Proving Temple's hypothesis for ¹A₁, ³B₂ and ¹B₂ in two electrons on charges 3/2, 1 and 3/2 (isosceles triangle with apex angle 90°, R = 1.25 bohr)

Two electrons move in the continuum around fixed point charges: X(1) and X(3) are each a distance R from X(2), at an angle of 90°, where R = 1.25. In atomic units Ĥ = h₁ + h₂ + 1/r₁₂, with h = −∇²/2 − (3/2)/r_X(1) − 1/r_X(2) − (3/2)/r_X(3). Energies omit the Coulomb energy among the centres, 2·(3/2)/1.25 + (9/4)/1.768 ≈ 3.673. The point group is C2v, with X(1) at (0, 0.88, −0.22), X(2) at (0, 0, 0.66) and X(3) at (0, −0.88, −0.22). In each of the sectors ¹A₁ (totally symmetric), ³B₂ (transforming like y) and ¹B₂, the levels are E₀ ≤ E₁ ≤ …, with each multiplet counted once. How much repulsion must a bound on E₁ keep for Temple's inequality to bound E₀?

Bounds are rounded outwards (lower ones and ρ down, upper ones up). Gaps and widths come from the printed numbers, and the gaps are rounded up.

For a normalized ψ of K symmetrized correlated Gaussians, λ = ⟨Ĥ⟩ is an upper bound and r = (Ĥ − λ)ψ is the residual. If λ < ρ ≤ E₁, then (Ĥ − E₀)(Ĥ − ρ) ≥ 0, which gives Temple's E₀ ≥ λ − ‖r‖²/(ρ − λ). Even with half its kinetic energy, h is certified to stay above −4.3. So with T the electrons' kinetic energy and any s > 0, Ĥ + c ≥ (T + s)/2 for c = 8.6 + s/2. Dividing the product by Ĥ + c discounts the residual's short wavelengths, and gives the weighted bound E₀ ≥ λ − μ(ρ + c)/(ρ − λ) for a certified μ ≥ 2⟨r|(T + s)⁻¹|r⟩. Both norms are rounded up far enough to cover the rounding of λ.

The states of h below −0.413 are counted by the eigenvalues above 1 of its Birman–Schwinger kernel. Expanding that in 1518 Sturmians, with a bound on the rest, shows that eigenvalue number 30 is at most 0.958, so there are only 29: 12×a₁ + 7×b₂ + 7×b₁ + 3×a₂. Gaussian orbitals |i⟩ approximate those, and 5×a₁ + 2×b₂ + a₂ + 2×b₁ more, marked °, allow for correlation. Bounds on their residuals prove h ≥ Σ eᵢ|i⟩⟨i| − 0.413(1 − P), where P projects on all 39. These are the main ones used below, with their radius about the centre of charge, their mean inverse distance from each kind of centre (which shows where they sit) and their e:

orbital | √⟨r²⟩ | ⟨1/r_X(1)⟩ | ⟨1/r_X(2)⟩ | e
1a₁ | 1.07 | 1.09 | 1.12 | −3.1406
1b₂ | 1.39 | 1.17 | 0.74 | −2.2755
2a₁ | 1.63 | 0.71 | 1.02 | −1.7138
3a₁ | 2.7 | 0.48 | 0.53 | −1.1949
2b₂ | 2.9 | 0.47 | 0.46 | −0.9441
3b₂ | 3.2 | 0.43 | 0.38 | −0.8901
6a₁ | 3.8 | 0.34 | 0.41 | −0.7853
4b₂ | 5.4 | 0.26 | 0.26 | −0.5200
15a₁° | 3.5 | 0.62 | 0.90 | −0.0743
9b₂° | 3.1 | 0.97 | 0.60 | −0.0581

Without repulsion a configuration has its bare energy, the sum of its e. A state with an electron outside P is only known to lie above −3.1406 − 0.413 = −3.5536, a ceiling on every bound from these orbitals. Bazley's projection restores part of the repulsion: by Cauchy–Schwarz, 1/r₁₂ is at least the operator that is (Q r₁₂ Q)⁻¹ on a set Q of configurations and 0 elsewhere, so that replacement lowers every level. A bound is set either by an eigenvalue of the matrix inside Q or by something left outside. Q starts from the lowest two configurations. Each later step adds the lowest one outside if that holds the bound down, and otherwise the one that gains most at that step. The first few give a certificate: with their bare energies D on a diagonal and a rounded matrix M ≥ Q r₁₂ Q, completing squares in D + M⁻¹ − x leaves as many negative ones as there are eigenvalues below x. That is done with the exact M⁻¹ and shown rounded, without terms under 0.0005, and rounding M and x can leave it a little below the table's row for the same configurations. The conclusions use each table's last row, and not these short certificates. Each table also shows how far below λ the two bounds on E₀ fall with that ρ, rounded up.

¹A₁ has 17·18/2 (a₁⊗a₁) + 9·10/2 (b₂⊗b₂) + 9·10/2 (b₁⊗b₁) + 4·5/2 (a₂⊗a₂) = 253 configurations. With K = 256 (86 s), λ = −5.42838941, ‖r‖² = 0.0269, s = 2, c = 9.6 and μ = 1.44×10⁻⁶.

added to Q | its bare energy | ρ set by | ρ | ρ − λ | Temple gap | weighted gap
nothing |  | 1a₁ 2a₁ | −4.855 | 0.57338941 | 0.0470 | 0.00001192
(1a₁)² | −3.1406 − 3.1406 = −6.2812 | 1a₁ 2a₁ | −4.855 | 0.57338941 | 0.0470 | 0.00001192
1a₁ 2a₁ | −3.1406 − 1.7138 = −4.8544 | (1b₂)² | −4.551 | 0.87738941 | 0.0307 | 0.00000829
(1b₂)² | −2.2755 − 2.2755 = −4.5510 | 1a₁ 3a₁ | −4.336 | 1.09238941 | 0.0247 | 0.00000694
1a₁ 3a₁ | −3.1406 − 1.1949 = −4.3355 | Q's matrix | −4.238 | 1.19038941 | 0.0226 | 0.00000649
1a₁ 6a₁ | −3.1406 − 0.7853 = −3.9259 | Q's matrix | −4.227 | 1.20138941 | 0.0224 | 0.00000645
1a₁ 15a₁° | −3.1406 − 0.0743 = −3.2149 | Q's matrix | −4.220 | 1.20838941 | 0.0223 | 0.00000642
all 253 |  | Q's matrix | −4.171 | 1.25738941 | 0.0214 | 0.00000622

Dropping the repulsion already gives ρ > λ. For the first three, with x = −4.239:

rows of M | rows of M⁻¹, to four decimals | diagonal of D + M⁻¹ − x
1.386  −0.048  −0.331 | 0.7556  0.0082  0.1418 | −1.2866
−0.048  1.612  0.163 | 0.0082  0.6263  −0.0566 | 0.0109
−0.331  0.163  1.755 | 0.1418  −0.0566  0.6018 | 0.2898

The quadratic form is about −1.287(v₁ − 0.006v₂ − 0.110v₃)² + 0.305(v₃ − 0.182v₂)² + 0.0008v₂². Outside Q nothing is below 1a₁ 3a₁ at −4.3355, so E₁ ≥ −4.3355.

³B₂ has 17·9 (a₁⊗b₂) + 9·4 (b₁⊗a₂) = 189 configurations. With K = 256 (81 s), λ = −4.84575966, ‖r‖² = 0.0288, s = 2, c = 9.6 and μ = 1.29×10⁻⁶.

added to Q | its bare energy | ρ set by | ρ | ρ − λ | Temple gap | weighted gap
nothing |  | 1a₁ 2b₂ | −4.085 | 0.76075966 | 0.0379 | 0.00000936
1a₁ 1b₂ | −3.1406 − 2.2755 = −5.4161 | 1a₁ 2b₂ | −4.085 | 0.76075966 | 0.0379 | 0.00000936
1a₁ 2b₂ | −3.1406 − 0.9441 = −4.0847 | 1a₁ 3b₂ | −4.031 | 0.81475966 | 0.0354 | 0.00000882
1a₁ 3b₂ | −3.1406 − 0.8901 = −4.0307 | 1b₂ 2a₁ | −3.990 | 0.85575966 | 0.0337 | 0.00000846
1b₂ 2a₁ | −2.2755 − 1.7138 = −3.9893 | Q's matrix | −3.750 | 1.09575966 | 0.0263 | 0.00000689
1a₁ 9b₂° | −3.1406 − 0.0581 = −3.1987 | Q's matrix | −3.746 | 1.09975966 | 0.0262 | 0.00000687
1a₁ 4b₂ | −3.1406 − 0.5200 = −3.6606 | Q's matrix | −3.743 | 1.10275966 | 0.0262 | 0.00000686
all 189 |  | Q's matrix | −3.730 | 1.11575966 | 0.0259 | 0.00000679

Dropping the repulsion already gives ρ > λ. For the first three, with x = −3.751:

rows of M | rows of M⁻¹, to four decimals | diagonal of D + M⁻¹ − x
1.937  −0.165  0.221 | 0.5224  0.0269  −0.0339 | −1.1427
−0.165  2.865  −0.269 | 0.0269  0.3532  0.0279 | 0.0195
0.221  −0.269  3.190 | −0.0339  0.0279  0.3182 | 0.0385

The quadratic form is about −1.143(v₁ − 0.024v₂ + 0.030v₃)² + 0.0395(v₃ + 0.687v₂)² + 0.0015v₂². Outside Q nothing is below 1b₂ 2a₁ at −3.9893, so E₁ ≥ −3.9893.

¹B₂ has 17·9 (a₁⊗b₂) + 9·4 (b₁⊗a₂) = 189 configurations. With K = 256 (83 s), λ = −4.4829714, ‖r‖² = 0.0258, s = 2, c = 9.6 and μ = 2.89×10⁻⁶.

added to Q | its bare energy | ρ set by | ρ | ρ − λ | Temple gap | weighted gap
nothing |  | 1a₁ 2b₂ | −4.085 | 0.3979714 | 0.0649 | 0.0000401
1a₁ 1b₂ | −3.1406 − 2.2755 = −5.4161 | 1a₁ 2b₂ | −4.085 | 0.3979714 | 0.0649 | 0.0000401
1a₁ 2b₂ | −3.1406 − 0.9441 = −4.0847 | 1a₁ 3b₂ | −4.031 | 0.4519714 | 0.0571 | 0.0000357
1a₁ 3b₂ | −3.1406 − 0.8901 = −4.0307 | 1b₂ 2a₁ | −3.990 | 0.4929714 | 0.0524 | 0.0000329
1b₂ 2a₁ | −2.2755 − 1.7138 = −3.9893 | Q's matrix | −3.742 | 0.7409714 | 0.0349 | 0.0000229
1a₁ 9b₂° | −3.1406 − 0.0581 = −3.1987 | Q's matrix | −3.736 | 0.7469714 | 0.0346 | 0.0000227
1b₂ 3a₁ | −2.2755 − 1.1949 = −3.4704 | Q's matrix | −3.733 | 0.7499714 | 0.0345 | 0.0000227
all 189 |  | Q's matrix | −3.718 | 0.7649714 | 0.0338 | 0.0000223

Dropping the repulsion already gives ρ > λ. For the first three, with x = −3.74:

rows of M | rows of M⁻¹, to four decimals | diagonal of D + M⁻¹ − x
1.276  −0.181  −0.287 | 0.8056  0.0447  0.0691 | −0.8705
−0.181  2.844  0.272 | 0.0447  0.3570  −0.0266 | 0.0123
−0.287  0.272  3.170 | 0.0691  −0.0266  0.3240 | 0.0333

The quadratic form is about −0.871(v₁ − 0.051v₂ − 0.079v₃)² + 0.0388(v₃ − 0.594v₂)² + 0.0009v₂². Outside Q nothing is below 1b₂ 2a₁ at −3.9893, so E₁ ≥ −3.9893.

Below, E₀ is enclosed by λ and the smallest gap. Separate Ritz calculations bound E₁ from above. The width of E₀'s enclosure is given relative to the ionization energy (the ion's ground energy, from a separate trial function, less this level's upper bound: −3.139 + 5.428 = 2.289 for ¹A₁, −3.139 + 4.845 = 1.706 for ³B₂, −3.139 + 4.482 = 1.343 for ¹B₂).

sector | leading configurations of E₀ → E₁ (uncertified) | E₀ | width | E₁ | E₁ − E₀
¹A₁ | (1a₁)² (96%) → 1a₁ 2a₁ (88%) | [−5.42839563, −5.42838941] | 0.00027% | [−4.171, −4.142] | [1.257, 1.287]
³B₂ | 1a₁ 1b₂ (99%) → 1a₁ 2b₂ (60%) | [−4.84576645, −4.84575966] | 0.00040% | [−3.73, −3.721] | [1.115, 1.125]
¹B₂ | 1a₁ 1b₂ (93%) → 1a₁ 2b₂ (78%) | [−4.4829937, −4.4829714] | 0.0017% | [−3.718, −3.704] | [0.764, 0.779]

The second Ritz value of ψ's Gaussians, −4.138 in ¹A₁, −3.703 in ³B₂ and −3.689 in ¹B₂, is above E₁ and would be a false ρ. The lowest triplet is ³B₂, as the same methods give ³A₁ ≥ −4.3025, ³B₁ ≥ −4.1049 and ³A₂ ≥ −3.6622.